Ground-state bootstrap of a soft mode with three components

On the whole of ℝ³, with ħ = 1, H = ½(p_x² + p_y² + p_z²) + V and
  V = 0.5(x² + y² + z²) + 0.25(x² + y² + z²)² + (x²y² + x²z² + y²z²) − 0.5(x + y + z) + xy.
Bound the ground energy E₀ on both sides.

Bounds, including derived ones, are rounded outwards (lower ones down, upper ones up). Widths, growth factors and percentages come from the printed numbers, and keep two significant digits.

Expanded, V = 0.25x⁴ + 1.5x²y² + 1.5x²z² + 0.25y⁴ + 1.5y²z² + 0.25z⁴ + 0.5x² + xy + 0.5y² + 0.5z² − 0.5x − 0.5y − 0.5z. The ground state is invariant under (x, y) → (y, x). The partial derivatives of V are
  V_x = x³ + 3xy² + 3xz² + x + y − 0.5
  V_y = 3x²y + y³ + 3yz² + x + y − 0.5
  V_z = 3x²z + 3y²z + z³ + z − 0.5
Stationarity, ⟨[H, O]⟩ = 0, gives
  O = xp_x: ⟨p_x²⟩ = ⟨x⁴⟩ + 3⟨x²y²⟩ + 3⟨x²z²⟩ + ⟨x²⟩ + ⟨xy⟩ − 0.5⟨x⟩
  O = zp_z: ⟨p_z²⟩ = 3⟨x²z²⟩ + 3⟨y²z²⟩ + ⟨z⁴⟩ + ⟨z²⟩ − 0.5⟨z⟩
  O = p_x: ⟨x³⟩ + 3⟨xy²⟩ + 3⟨xz²⟩ + ⟨x⟩ + ⟨y⟩ − 0.5 = 0
  O = p_z: 3⟨x²z⟩ + 3⟨y²z⟩ + ⟨z³⟩ + ⟨z⟩ − 0.5 = 0
  O = xp_z − zp_x: 2⟨x³z⟩ − 2⟨xz³⟩ − ⟨yz⟩ − 0.5⟨x⟩ + 0.5⟨z⟩ = 0
So E₀ = ⟨ε⟩, with ε = 0.75x⁴ + 4.5x²y² + 4.5x²z² + 0.75y⁴ + 4.5y²z² + 0.75z⁴ + x² + 2xy + y² + z² − 0.75x − 0.75y − 0.75z.

Every state has ⟨O†O⟩ ≥ 0, and the ground state also has ⟨O†[H, O]⟩ ≥ 0, as O cannot lower its energy. For O = ∂_x + W, with a polynomial W, these are ⟨P⟩ ≥ 0 and ⟨N⟩ ≥ 0, where
  P = xV_x + W² − W_x, N = ½V_xx − 2WV_x + 0.5|∇W|², and likewise in the other variables.

From below:
  O = ∂_x − 0.2 + 1.3x + 0.3y + 0.1x² + 0.1xy + 0.2xz + 0.1y²: P₁ = 1.01x⁴ + 0.02x³y + 0.04x³z + 3.03x²y² + 0.04x²yz + 3.04x²z² + 0.02xy³ + 0.04xy²z + 0.01y⁴ + 0.26x³ + 0.32x²y + 0.52x²z + 0.32xy² + 0.12xyz + 0.06y³ + 2.65x² + 1.74xy − 0.08xz + 0.05y² − 1.22x − 0.22y − 0.2z − 1.26
  O = ∂_y − 0.2 + 0.3x + 1.3y + 0.1x² + 0.1xy + 0.1y² + 0.2yz: P₂ = 0.01x⁴ + 0.02x³y + 3.03x²y² + 0.04x²yz + 0.02xy³ + 0.04xy²z + 1.01y⁴ + 0.04y³z + 3.04y²z² + 0.06x³ + 0.32x²y + 0.32xy² + 0.12xyz + 0.26y³ + 0.52y²z + 0.05x² + 1.74xy + 2.65y² − 0.08yz − 0.22x − 1.22y − 0.2z − 1.26
  O = ∂_z − 0.2 + 1.4z + 0.1x² − 0.1xy + 0.1xz + 0.1y² + 0.1yz + 0.1z²: P₃ = 0.01x⁴ − 0.02x³y + 0.02x³z + 0.03x²y² + 3.03x²z² − 0.02xy³ + 0.02xz³ + 0.01y⁴ + 0.02y³z + 3.03y²z² + 0.02yz³ + 1.01z⁴ + 0.28x²z − 0.28xyz + 0.28xz² + 0.28y²z + 0.28yz² + 0.28z³ − 0.04x² + 0.04xy − 0.04xz − 0.04y² − 0.04yz + 2.92z² − 0.1x − 0.1y − 1.26z − 1.36
  ε − 0.5P₁ − 0.5P₂ − 0.5P₃ = 0.235x⁴ − 0.01x³y − 0.03x³z + 1.455x²y² − 0.04x²yz + 1.465x²z² − 0.01xy³ − 0.04xy²z − 0.01xz³ + 0.235y⁴ − 0.03y³z + 1.465y²z² − 0.01yz³ + 0.245z⁴ − 0.16x³ − 0.32x²y − 0.4x²z − 0.32xy² + 0.02xyz − 0.14xz² − 0.16y³ − 0.4y²z − 0.14yz² − 0.14z³ − 0.33x² + 0.24xy + 0.06xz − 0.33y² + 0.06yz − 0.46z² + 0.02x + 0.02y + 0.08z + 1.94
This is 1.62 plus a sum of squares, whose exact Gram matrix has size 10.
Hence E₀ ≥ 1.62.

From above:
  O = ∂_x + 2.4x + 0.1y: N₄ = −4.8x⁴ − 0.2x³y − 14.4x²y² − 14.4x²z² − 0.6xy³ − 0.6xyz² − 3.3x² − 5xy + 1.3y² + 1.5z² + 2.4x + 0.1y + 3.385
  O = ∂_y + 0.1x + 2.4y: N₅ = −0.6x³y − 14.4x²y² − 0.2xy³ − 0.6xyz² − 4.8y⁴ − 14.4y²z² + 1.3x² − 5xy − 3.3y² + 1.5z² + 0.1x + 2.4y + 3.385
  O = ∂_z + 2.4z: N₆ = −14.4x²z² − 14.4y²z² − 4.8z⁴ + 1.5x² + 1.5y² − 3.3z² + 2.4z + 3.38
  −ε − 0.22N₄ − 0.22N₅ − 0.22N₆ − 0.06V_x − 0.06V_y − 0.09V_z = 0.306x⁴ + 0.176x³y + 1.836x²y² + 1.836x²z² + 0.176xy³ + 0.264xyz² + 0.306y⁴ + 1.836y²z² + 0.306z⁴ − 0.06x³ − 0.18x²y − 0.27x²z − 0.18xy² − 0.18xz² − 0.06y³ − 0.27y²z − 0.18yz² − 0.09z³ − 0.89x² + 0.2xy − 0.89y² − 0.934z² + 0.08x + 0.08y + 0.132z − 2.128
This is −2.9 plus a sum of squares, whose exact Gram matrix has size 10.
Hence E₀ ≤ 2.9.

Give weight 1 to x, y and z and weight 2 to each momentum. Both conditions, for all O up to a total weight, and stationarity, for products of two such O, form a semidefinite program in the moments. Its least and greatest ⟨H⟩ bound E₀, and its duals are checked exactly. The width between the bounds is relative to the zero-point energy, E₀ − min V ≈ 2.37.

constraints | free moments | lower | upper | width | seconds
⟨V⟩ with position moments only | 21 | −0.2124 | none | — | 0.03
weight 2, without ⟨O†[H, O]⟩ ≥ 0 | 18 | 1.75 | none | — | 0.04
weight 2 (13 operators) | 28 | 1.75 | 2.84 | 0.46 | 0.07
weight 3 (32 operators) | 78 | 2.1501 | 2.184 | 0.014 | 0.5
weight 4 (71 operators) | 149 | 2.153008 | 2.15340 | 1.7×10⁻⁴ | 5
weight 5 (140 operators) | 297 | 2.15302635 | 2.15302691 | 2.4×10⁻⁷ | 60

Trial states give E₀ ≤ 2.191 (Hartree product) and E₀ ≤ 2.15302642 (24 oscillator states a variable). The bootstrap's upper bound passes the first at weight 3.

With constraints left out at weight 3, each bound's distance from the opposite end of the best interval, [2.15302635, 2.15302642], grows by the factor in brackets:

restriction | lower | upper
momenta appear in no product | 2.1445 (×2.9) | 2.67 (×17)
no O above weight 2 mixes variables | 1.90 (×86) | 2.59 (×14)
⟨O†O⟩ only without momenta | 0.88 (×440) | 2.69 (×17)
⟨O†O⟩ only to weight 2 | 1.75 (×140) | 2.83 (×22)
no O of weight 3 acts on x or y | 1.80 (×120) | 2.77 (×20)

The same constraints bound other means. The further columns are uncertified.

mean of | certified at weight 3 | a loose optimum at weight 2, without ⟨O†[H, O]⟩ ≥ 0 | Hartree product state
x | [0.1169, 0.1216] | 0.10 | 0.11
z | [0.142, 0.158] | 0.12 | 0.14
x² | [0.285, 0.297] | 0.37 | 0.28
z² | [0.287, 0.299] | 0.35 | 0.29
xy | [−0.028, −0.017] | −0.063 | 0.012
yz | [0.0136, 0.0179] | 0.0086 | 0.016
x⁴ | [0.243, 0.272] | 0.40 | 0.23
p_x² | [0.923, 0.942] | 0.72 | 0.94

The variance of x is at least 0.27, so the dipole sum rule makes its polarizability at least 4 × 0.27² ≥ 0.291. A Gaussian with variances 0.27, 0.27 and 0.27, centred at (0.11, 0.11, 0.14), gives E₀ ≤ 2.1943, above the best upper bound by 1.7% of the zero-point energy. The harmonic approximation min V + ½Σω, with min V ≈ −0.212 and ω ≈ 0.63, 1.18, 1.76, gives 1.573, which is provably too low.